Free energy of a spin-1 Heisenberg cluster of six sites

Quantum spins a, b, c, d, e, f of size 1 have H = ΣJ S·S′ = a·e + b·e + c·e + d·e + 3 (a·f + b·c). With ħ and Boltzmann's constant 1, bound F = −T ln Z at T = 4.

Bounds are rounded outwards (lower ones down, upper ones up), and the gaps between them come from the printed numbers.

There are 3⁶ = 729 states. With X = S(S + 1) = 2, the means mₙ of Hⁿ over them are m₁ = 0, m₂ = ΣJ²XX′/3 = (4×2² + 2×9×2²)/3 = 88/3 and, with one triangle, bce, m₃ = (2/3)ΣΠ(JX) − ΣJ³XX′/6 = (2/3)(24) − 232/6 = −68/3. Exact integer traces give the next ones as 6160/3, −45460/9, 1752160/9, −8315020/9.

Adding angular momenta, e·(a + b + c + d) ≥ −5, 3 a·f ≥ −6 and 3 b·c ≥ −6, so H ≥ −17. Parallel spins give the ceiling 10.

Z/729 is the mean over the spectrum of φ(x) = exp(−(1/4)x), whose derivatives alternate in sign. A Gauss, Radau or Lobatto rule replaces the spectrum by a few weighted nodes with the same first K moments. It fixes none, one or both of those two ends as nodes, and the others are the roots of an orthogonal polynomial. By Hermite's remainder it overestimates Z if it has a node at −17, and otherwise underestimates it.
K = 2: Radau gives (88/955) φ(−17) + (867/955) φ(88/51) ≈ 6.460 + 0.590, so F ≥ −34.179.
   Radau gives (75/97) φ(−44/15) + (22/97) φ(10) ≈ 1.6098 + 0.0186, so F ≤ −28.317.
K = 3: Lobatto gives 0.03856 φ(−17) + 0.7929 φ(−274/211) + 0.1685 φ(10) ≈ 2.703 + 1.097 + 0.014, so F ≥ −31.722.
   Gauss, from the roots of 66x² + 51x − 1936, gives 0.4644 φ(−5.816) + 0.5356 φ(5.043) ≈ 1.988 + 0.152, so F ≤ −29.409.
K = 4: Radau, from the roots of 16271x² − 32385x − 399708, gives 0.015984 φ(−17) + 0.5620 φ(−4.060) + 0.4220 φ(6.050) ≈ 1.1206 + 1.5508 + 0.0930, so F ≥ −30.434.
   Radau, from the roots of 2587x² + 15222x − 37098, gives 0.28138 φ(−7.7374) + 0.61486 φ(1.853) + 0.10376 φ(10) ≈ 1.9470 + 0.3869 + 0.0085, so F ≤ −29.771.
K = 5: Lobatto, from the roots of x² + 3.2088x − 17.814, gives 0.007477 φ(−17) + 0.37386 φ(−6.1197) + 0.5320 φ(2.911) + 0.08663 φ(10) ≈ 0.5242 + 1.7264 + 0.2570 + 0.0071, so F ≥ −30.056.
   Gauss, from the roots of x³ + 2.382x² − 68.16x − 47.20, gives 0.1694 φ(−9.220) + 0.5711 φ(−0.6809) + 0.2595 φ(7.519) ≈ 1.698 + 0.677 + 0.040, so F ≤ −29.893.
K = 6: Radau, from the roots of x³ − 0.5671x² − 62.29x + 25.24, gives 0.003521 φ(−17) + 0.2390 φ(−7.816) + 0.5434 φ(0.4048) + 0.2141 φ(7.978) ≈ 0.247 + 1.687 + 0.491 + 0.029, so F ≥ −29.958.
   Radau, from the roots of x³ + 8.113x² − 34.44x − 129.4, gives 0.1092 φ(−10.24) + 0.46772 φ(−2.646) + 0.35884 φ(4.775) + 0.064242 φ(10) ≈ 1.413 + 0.906 + 0.109 + 0.005, so F ≤ −29.923.

Twenty traces took 0.4 s. Gaps are relative to −T ln 729 − F, which is 3.57 at the last row's midpoint.
K | F ≥ | F ≤ | gap
6 | −29.958 | −29.923 | 0.98%
7 | −29.9382 | −29.9317 | 0.18%
8 | −29.9344 | −29.9332 | 0.034%
9 | −29.93376 | −29.93358 | 0.0050%
10 | −29.933651 | −29.933627 | 0.00067%
11 | −29.9336366 | −29.9336335 | 8.7×10⁻⁵%
For the lower bound at K = 6, the bond-by-bond floor −20 gives −29.971, and the floor −14.35 from a certified diagonalization gives −29.947.

The susceptibility has χT = tr M²e^(−H/T)/Z, with M = ΣSᶻ. The same rules bound that trace, on the spectrum weighted by M², and it is divided by the opposite bound on Z. The mean of M² over all states is ΣX/3 = 4, that of M²H is (2/9)ΣJXX′ = 80/9, and higher powers of H give 376/3, 5312/9, 232888/27, 1258480/27. With K = 12:
T | F ≥ | F ≤ | χT ≥ | χT ≤
16 | −106.393 | −106.392 | 3.464 | 3.465
8 | −54.582 | −54.581 | 2.980 | 2.981
4 | −29.934 | −29.933 | 2.216 | 2.217
2 | −19.369 | −19.367 | 1.360 | 1.362
1 | −15.69 | −15.59 | 0.63 | 0.80